Sharing the kinetic energy among the terms of the potential 4r^(3/2) + r³

In the continuum in three dimensions, H = −∇² + V(r) (ħ = 1, mass ½), with V(r) = 4r^(3/2) + r³. Bound the lowest level E for ℓ = 0, ℓ = 2 and ℓ = 4 by splitting H into two one-term problems. Errors, in brackets, are relative to the kinetic energy.

Bounds are rounded outwards (lower ones down, upper ones up), and the scaled levels ε are rounded down. Errors come from the printed numbers.

Give each term a share x of T = −∇². The lowest level of a sum is at least the sum of the lowest levels, which by scaling are 4^(4/7) x^(3/7) ε for 4r^(3/2) and x^(3/5) ε for r³. Each ε is the level for coefficients of unit size. It depends on λ, where the centrifugal term is (λ² − ¼)/r². Validated node counts bound ε from below. The best shares make ⟨T⟩ equal in the pieces' own ground states. Next, λ²/r² can have its own shares y, so that a piece's kinetic part is proportional to x(−d²/dr² − 1/(4r²)) + yλ²/r², and its own λ is λ√(y/x). The best y make the pieces agree on ⟨1/r²⟩ too. Moments are uncertified, as is a piece's slack, which is its energy in the true state minus its lowest level. Errors are measured from the middle of the true level's interval.

For ℓ = 0, λ = 0.5, and the true level has 6.820893 < E < 6.820894, ⟨T⟩ ≈ 3.23 and ⟨1/r²⟩ ≈ 4.33. With ε = 2.70809 and 3.45056, equal shares give 4.4431 + 2.2765, or E ≥ 6.71 (3.4%), and ⟨T⟩ ≈ 3.81 and 2.73. Shares 0.669 and 0.331 give 5.03362 + 1.77740, or E ≥ 6.8110 (0.31%), with ⟨T⟩ ≈ 3.22 and 3.22, and ⟨1/r²⟩ ≈ 4.46 and 4.06. With both kinds of share:
term | x | y | own λ | ε | level | ⟨1/r²⟩ | share of slack
4r^(3/2) | 0.65 | 0.709 | 0.52220 | 2.74366 | 5.037147 | 4.33 | 39%
r³ | 0.35 | 0.291 | 0.45591 | 3.33587 | 1.776847 | 4.33 | 61%
This sums to E ≥ 6.8139 (0.22%), so y removes 29% of the error. The radial function exp(−½(r/b)²) has ⟨H⟩ ≈ 1.5/b² + 5.113828b^(3/2) + 2.25676b³. At b = 0.682 that is 3.224946 + 2.880200 + 0.715877, so E ≤ 6.82103 (0.0042%).

For ℓ = 2, λ = 2.5, and the true level has 15.430820 < E < 15.430821, ⟨T⟩ ≈ 7.58 and ⟨1/r²⟩ ≈ 0.863. With ε = 5.70515 and 9.14901, equal shares give 9.3603 + 6.0361, or E ≥ 15.396 (0.46%), and ⟨T⟩ ≈ 8.02 and 7.24. Shares 0.553 and 0.447 give 9.7733 + 5.6436, or E ≥ 15.416 (0.20%), with ⟨T⟩ ≈ 7.57 and 7.58, and ⟨1/r²⟩ ≈ 0.881 and 0.841. With both kinds of share:
term | x | y | own λ | ε | level | ⟨1/r²⟩
4r^(3/2) | 0.5 | 0.576 | 2.6833 | 5.9647 | 9.78611 | 0.863
r³ | 0.5 | 0.424 | 2.3022 | 8.54956 | 5.64061 | 0.864
This sums to E ≥ 15.4267 (0.054%), so y removes 72% of the error. The radial function r² exp(−½(r/b)²) has ⟨H⟩ ≈ 3.5/b² + 9.971965b^(3/2) + 7.2216267b³. At b = 0.679 that is 7.591516 + 5.579373 + 2.260707, so E ≤ 15.43160 (0.010%).

For ℓ = 4, λ = 4.5, and the true level has 24.133579 < E < 24.133580, ⟨T⟩ ≈ 12.1 and ⟨1/r²⟩ ≈ 0.488. With ε = 8.45069 and 15.5358, equal shares give 13.8648 + 10.2498, or E ≥ 24.114 (0.16%), and ⟨T⟩ ≈ 11.9 and 12.3. Shares 0.482 and 0.518 give 13.6486 + 10.4696, or E ≥ 24.118 (0.13%), with ⟨T⟩ ≈ 12.1 and 12.1, and ⟨1/r²⟩ ≈ 0.496 and 0.481. With both kinds of share:
term | x | y | own λ | ε | level | ⟨1/r²⟩
4r^(3/2) | 0.42 | 0.498 | 4.9001 | 8.98081 | 13.67367 | 0.488
r³ | 0.58 | 0.502 | 4.1865 | 14.4995 | 10.45707 | 0.488
This sums to E ≥ 24.1307 (0.024%), so y removes 82% of the error. The radial function r⁴ exp(−½(r/b)^2.1) has ⟨H⟩ ≈ 6.2776223/b² + 12.8061939b^(3/2) + 11.255417b³. At b = 0.719 that is 12.143319 + 7.807525 + 4.183582, so E ≤ 24.13443 (0.0070%).